Model of an ion on its third red and first blue sidebands with a Kerr term: bounds on ⟨σz⟩

A doublet (σz = ±1, σ₊ = σ₋† = |↑⟩⟨↓|) couples to an untruncated oscillator a. In units of a's quantum,
H = a†a + 0.25σz + 0.05a†²a² + 0.05(a³σ₊ + a†³σ₋) + 0.6(a†σ₊ + aσ₋).
Enclose ⟨σz⟩ in the lowest of the states that H connects to |0,↓⟩ (no quanta).

Bounds are rounded outwards (lower ones down, upper ones up), and pivots are rounded down. Widths come from the printed numbers.

a³σ₊ annihilates |0,↓⟩, and a†σ₊ and a†³σ₋ alternately generate |0,↓⟩, |1,↑⟩, |4,↓⟩, |5,↑⟩, |8,↓⟩, …. In this chain d(n) = ⟨n|H|n⟩ and β(n) = ⟨n−1|H|n⟩², counting sites from 0.
|4j,↓⟩: d(2j) = 4j − 0.25 + 0.05(4j)(4j−1) = 0.8j² + 3.8j − 0.25, β(2j) = 0.0025(4j)(4j−1)(4j−2).
|4j+1,↑⟩: d(2j+1) = (4j+1) + 0.25 + 0.05(4j+1)(4j) = 0.8j² + 4.2j + 1.25, β(2j+1) = 0.36(4j+1).
Thus d = −0.25, 1.25, 4.35, 6.25, 10.55, 12.85, 18.35, 21.05, … and β = 0, 0.36, 0.06, 1.8, 0.84, 3.24, 3.3, 4.68, ….

The lowest state is a trial state for H + εσz, whose lowest level therefore obeys E(ε) ≤ E(0) + ε⟨σz⟩. So E(0) is needed from above, and E(±ε) from below. The state ψ = (200, −71, 4, −1) has Σψ² = 45058 and Σdψ² = −10000 + 6301.25 + 69.6 + 6.25 = −3622.9, and the links subtract 2(14200√0.36 + 284√0.06 + 4√1.8) ≥ 17189.8, so ⟨H⟩ ≤ (−3622.9 − 17189.8)/45058 ≤ −0.4619. Its own value of σz, (−40000 + 5041 − 16 + 1)/45058 ≈ −0.776, is no bound.

For ε = 0.05, d(2j) = 0.8j² + 3.8j − 0.3 and d(2j+1) = 0.8j² + 4.2j + 1.3. For any weight q > 0, a link can lower the energy by at most qψ(n)² + (β/q)ψ(n−1)², by a completed square. So H ≥ diag R, with R(n) = d(n) − q(n) − β(n+1)/q(n+1) and q(0) = 0. The weights q(2j) = 0.05(4j)(4j−1) and q(2j+1) = 1.25(4j+1) give
R(2j) = 0.8j² + 3.8j − 0.3 − 0.05(4j)(4j−1) − 0.288 = 4j − 0.588,
R(2j+1) = 0.8j² + 4.2j + 1.3 − 1.25(4j+1) − 0.05(4j+2) = 0.8j² − j − 0.05.
Beyond site 3, R(n) ≥ R(5) = 1.15 ≥ x = −0.5015, so there the pivots of H − x, eliminated inwards by p(n) = d(n) − x − β(n+1)/p(n+1), are at least q(n). From q(4) = 2.8, rounding down:
p(3): 6.8015 − 0.84/2.8 → 6.5015
p(2): 4.8015 − 1.8/6.5015 → 4.5246
p(1): 1.8015 − 0.06/4.5246 → 1.7882
p(0): 0.2015 − 0.36/1.7882 → 0.0001
All are positive, so E(0.05) ≥ −0.5015.

For ε = −0.05, d(2j) = 0.8j² + 3.8j − 0.2 and d(2j+1) = 0.8j² + 4.2j + 1.2. The same q gives R(2j) = 4j − 0.488 and R(2j+1) = 0.8j² − j − 0.15. Beyond site 3, R(n) ≥ R(5) = 1.05 ≥ x = −0.4237, and from q(4) = 2.8:
p(3): 6.6237 − 0.84/2.8 → 6.3237
p(2): 4.8237 − 1.8/6.3237 → 4.539
p(1): 1.6237 − 0.06/4.539 → 1.6104
p(0): 0.2237 − 0.36/1.6104 → 0.0001
So E(−0.05) ≥ −0.4237.

Hence ⟨σz⟩ ≥ (−0.5015 + 0.4619)/0.05 = −0.792 and ⟨σz⟩ ≤ (−0.4619 + 0.4237)/0.05 = −0.764. With more digits in the energies:
last site kept | ε | lower | upper | width/range of σz
1 | ±0.1 | −0.90 | −0.60 | 0.15
1 | ±0.01 | −1.92 | 0.40 | 1.2
1 | ±0.001 | −12.3 | 10.8 | 12
3 | ±0.1 | −0.798 | −0.755 | 0.022
3 | ±0.01 | −0.7807 | −0.7757 | 0.0025
3 | ±0.001 | −0.7825 | −0.7739 | 0.0043
5 | ±0.1 | −0.798 | −0.755 | 0.022
5 | ±0.01 | −0.7803 | −0.7761 | 0.0021
5 | ±0.001 | −0.77842 | −0.77800 | 2.1e-4

The curvature −E″(0) ≈ 0.41 adds about 0.41|ε| to the width at small ε, while errors in the energies are divided by |ε|. From the row with last site 5 and ε = ±0.001, −0.77842 ≤ ⟨σz⟩ ≤ −0.77800.